Blume–Emery–Griffiths model on the breathing square lattice, with J₁, J₂, J₃, K₁, h and D

The infinite breathing square lattice has sites (0,0), (3,0), (0,3), (3,3), repeated with periods (7,0) and (0,7), with metric R² = x² + y². Each site has a spin S = 0 or ±1, and H = Σ J SᵢSⱼ + Σ K Sᵢ²Sⱼ² + Σ D Sᵢ² − Σ h Sᵢ, counting each pair once, with couplings labelled by symmetry class.

class | R² | example | pairs per site
1 | 9 | (0,0) to (3,0) | 1
2 | 16 | (−4,0) to (0,0) | 1
3 | 18 | (0,0) to (3,3) | 1/2

Bound the ground-state energy per site, E₀, for (J₁, J₂, J₃, K₁, h, D) = (4, 3, 1, 4, 1, 3), (3, 1, 2, 2, 13, 1) and (6, −3, 4, 1, 8, 2).

With spatial averages M = ⟨S⟩, Q = ⟨S²⟩, C = ⟨SᵢSⱼ⟩ and X = ⟨Sᵢ²Sⱼ²⟩, the energy per site is E = J₁C₁ + J₂C₂ + (1/2)J₃C₃ + K₁X₁ − hM + DQ. An inequality that holds in every state of a small cluster can be averaged over all the cluster's symmetry images. That makes it a linear constraint on these moments in any configuration, periodic or not. Below, a, b, c, … are the values on a cluster's sites, in order, and brackets give the classes of their pairs. Each step adds a constraint that the last optimum violates, and minimizes E again. The steps were picked from a wider search, with the final certificate known.

For (4, 3, 1, 4, 1, 3), E = −M + 3Q + 4C₁ + 3C₂ + (1/2)C₃ + 4X₁. Term by term, E ≥ −17/2 at the moments (M, Q, C₁, C₂, C₃, X₁) = (1, 0, −1, −1, −1, 0).
On the site a (0,0), the integer N = a has ⟨N⟩ = M and ⟨N²⟩ = Q, so N(N−1) ≥ 0 gives L₁ = −M + Q ≥ 0. It was −1 at the last optimum; now linear programming gives E ≥ −15/2 at (0, 0, −1, −1, −1, 0).
On (−4,0), (0,0) [in class 2], (a+b)(a+b−1) ≥ 0 gives L₂ = −M + Q + C₂ ≥ 0. It was −1; now E ≥ −13/2 at (−1, 0, −1, −1, −1, 0).
On the sites of L₂, (a+b)(a+b+1) ≥ 0 gives L₃ = M + Q + C₂ ≥ 0. It was −2; now E ≥ −9/2 at (0, 0, −1, 0, −1, 0).
On (0,0), (3,0) [in class 1], (a+b)(a+b−1) ≥ 0 gives L₄ = −M + Q + C₁ ≥ 0. It was −1, but (0, 1, −1, −1, −1, 0) still reaches −9/2.
On the sites of L₄, ab + a²b² ≥ 0 in all 3² states, so L₅ = C₁ + X₁ ≥ 0. It was −1; now E ≥ −1/2 at (0, 0, 0, 0, −1, 0).
On (0,0), (3,3) [in class 3], (a+b)(a+b+1) ≥ 0 gives L₆ = M + Q + C₃ ≥ 0. It was −1, but (0, 1, −1, −1, −1, 1) still reaches −1/2.
On the right triangle a (0,0), b (3,0), c (0,3) [ab, ac in class 1; bc in 3], (a+3b+3c)(a+3b+3c−1) ≥ 0 gives L₇ = −7M + 19Q + 12C₁ + 18C₃ ≥ 0. It was −11, but (0, 1, −1/12, −1, −1, 1/12) still reaches −1/2.
On the sites of L₄, −a² − b² + a²b² ≥ −1 in all 3² states, so L₈ = 1 − 2Q + X₁ ≥ 0. It was −11/12; now E ≥ −6/23 at (0, 12/23, −1/23, −12/23, −12/23, 1/23).
On the sites of L₇, b² + c² + ab + ac + 2bc ≥ 0 in all 3³ states, so L₉ = Q + C₁ + C₃ ≥ 0. It was −1/23; now E ≥ −1/4 at (0, 1/2, 0, −1/2, −1/2, 0).
The certificate is E + 1/4 = 2L₂ + L₃ + (7/2)L₅ + (1/4)L₈ + (1/2)L₉ + (1/4)X₁, in which no term is negative. From above, a search of periodic cells suggests S = −1 at (−4,−4), (0,0), (7,3), (3,7); S = +1 at (0,−4), (−4,0), (3,3), (7,7); otherwise S = 0, with periods (14,0), (0,14) (16-site cell). Per cell SᵢSⱼ sums to 0 over 16, −8 over 16 and −4 over 8 pairs, which matches the optimum, so E₀ = −1/4.
Relative to the ordering energy (a uniformly random configuration’s energy minus this one’s), 34/9 + 1/4 = 145/36, the gap went 205%, 180%, 155%, 106%, 106%, 6.2%, 6.2%, 6.2%, 0.27%, 0, and dropping one constraint reopens it to 48% (L₂), 31% (L₃), 43% (L₅), 6.2% (L₈) or 0.27% (L₉). For general couplings the multipliers are (J₂ + h)/2 on L₂, (J₂ − h)/2 on L₃, (2J₁ − J₃)/2 on L₅, (2J₂ + J₃ − 2D)/4 on L₈, J₃/2 on L₉ and (J₃ + 4K₁ + 2D − 4J₁ − 2J₂)/4 on X₁. Varying h alone, the proof holds for −3 ≤ h ≤ 3.

For (3, 1, 2, 2, 13, 1), E = −13M + Q + 3C₁ + C₂ + C₃ + 2X₁. With L₁ to L₉, E ≥ −32/3 at (1, 1, 0, 0, −2/3, 1).
On the sites of L₄, (a+b−1)(a+b−2) ≥ 0 gives L₁₀ = 1 − 3M + Q + C₁ ≥ 0. It was −1; now E ≥ −8 at (1, 1, 1, 0, −1, 1).
On the sites of L₂, (a+b−1)(a+b−2) ≥ 0 gives L₁₁ = 1 − 3M + Q + C₂ ≥ 0. It was −1; now E ≥ −7 at (1, 1, 1, 1, −1, 1).
On the sites of L₆, (a+b−1)(a+b−2) ≥ 0 gives L₁₂ = 1 − 3M + Q + C₃ ≥ 0. It was −2; now E ≥ −6 at (1/2, 1/2, 0, 0, 0, 0).
On the sites of L₇, (a+b+c−1)(a+b+c−2) ≥ 0 gives L₁₃ = 2 − 9M + 3Q + 4C₁ + 2C₃ ≥ 0. It was −1; now E ≥ −17/3 at (2/3, 2/3, 1/3, 1/3, 1/3, 1/3).
On the square a (0,0), b (3,0), c (0,3), d (3,3) [ab, ac, bd, cd in 1; ad, bc in 3], N = a+b+c+d has ⟨N⟩ = 4M and ⟨N²⟩ = 4Q + 8C₁ + 4C₃, so (N−2)(N−3) ≥ 0 gives L₁₄ = 3 − 10M + 2Q + 4C₁ + 2C₃ ≥ 0. It was −1/3; now E ≥ −11/2 at (3/4, 3/4, 1/2, 1/2, 1/2, 1/2).
The certificate is E + 11/2 = 2L₁ + 2L₈ + L₁₀ + L₁₁ + (1/2)L₁₄. Take S = +1 where x + y ≡ 3 mod 7; otherwise S = 0 (4-site cell). Per cell SᵢSⱼ sums to 0 over 4, 0 over 4 and 1 over 2 pairs, and the moments are (1/2, 1/2, 0, 0, 1/2, 0), so E₀ = −11/2.
Relative to the ordering energy, 14/9 + 11/2 = 127/18, the gap went 73%, 35%, 21%, 7.1%, 2.4%, 0, and dropping one constraint reopens it to 3.5% (L₁), 25% (L₈), 3.5% (L₁₀), 7.1% (L₁₁) or 2.4% (L₁₄). In this structure (0,0) and its periodic copies can each change at no cost, and no two share a term, so the residual entropy is at least (1/4) ln 2 per site.

For (6, −3, 4, 1, 8, 2), E = −8M + 2Q + 6C₁ − 3C₂ + 2C₃ + X₁. With L₁ to L₁₄, E ≥ −13/2 at (1/8, 1, −7/8, 1, −1/8, 1).
On the sites of L₄, −a − b + a² + b² + ab − a²b² ≥ 0 in all 3² states, so L₁₅ = −2M + 2Q + C₁ − X₁ ≥ 0. It was −1/8; now E ≥ −19/3 at (1/6, 5/6, −2/3, 1, −1/6, 2/3).
On the sites of L₁₄, N = a+b+c+d has ⟨N⟩ = 4M and ⟨N²⟩ = 4Q + 8C₁ + 4C₃, so (N−1)(N−2) ≥ 0 gives L₁₆ = 1 − 6M + 2Q + 4C₁ + 2C₃ ≥ 0. It was −4/3; now E ≥ −5 at (1/2, 1/2, 0, 1, 1/2, 0).
On the sites of L₂, (b−a)(b−a−1) ≥ 0 gives L₁₇ = Q − C₂ ≥ 0. It was −1/2, but (0, 1, −1, 1, 1/2, 1) still reaches −5.
On the square a (0,0), b (3,0), c (0,3), d (3,3), add these lines, whose means follow the arrows:
  −2(a + b + c + d) → −8M
  2(a² + b² + c² + d²) → 8Q
  2(ab + ac + bd + cd) → 8C₁
  2(ad + bc) → 4C₃
  −(a²b² + a²c² + b²d² + c²d²) → −4X₁
Over 3⁴ states the least sum is 0, so L₁₈ = −2M + 2Q + 2C₁ + C₃ − X₁ ≥ 0. It was −1/2; now E ≥ −17/4 at (1/4, 3/4, −1/2, 3/4, 1/2, 1/2).
The certificate is E + 17/4 = (1/2)L₄ + 4L₈ + (3/2)L₁₅ + (1/4)L₁₆ + 3L₁₇ + (3/2)L₁₈. Take S = −1 at (−4,−4), (0,−4), (−4,0), (0,0); S = 0 at (3,3), (7,3), (3,7), (7,7); otherwise S = +1, with periods (14,0), (0,14) (16-site cell). Per cell SᵢSⱼ sums to −8 over 16, 12 over 16 and 4 over 8 pairs, which matches the optimum, so E₀ = −17/4.
Relative to the ordering energy, 16/9 + 17/4 = 217/36, the gap went 37%, 35%, 12%, 12%, 0, and dropping one constraint reopens it to 21% (L₈), 12% (L₁₅), 2.1% (L₁₆), 12% (L₁₇) or 12% (L₁₈). Dropping just L₄ costs nothing. As X₁ = 1/2 + L₄ − L₈ − L₁₅ + (1/2)L₁₆ − L₁₈, any configuration within ε of E₀ has 1/2 − (2/3)ε ≤ X₁ ≤ 1/2 + 2ε.

The searches whose results were kept took 0.2 s.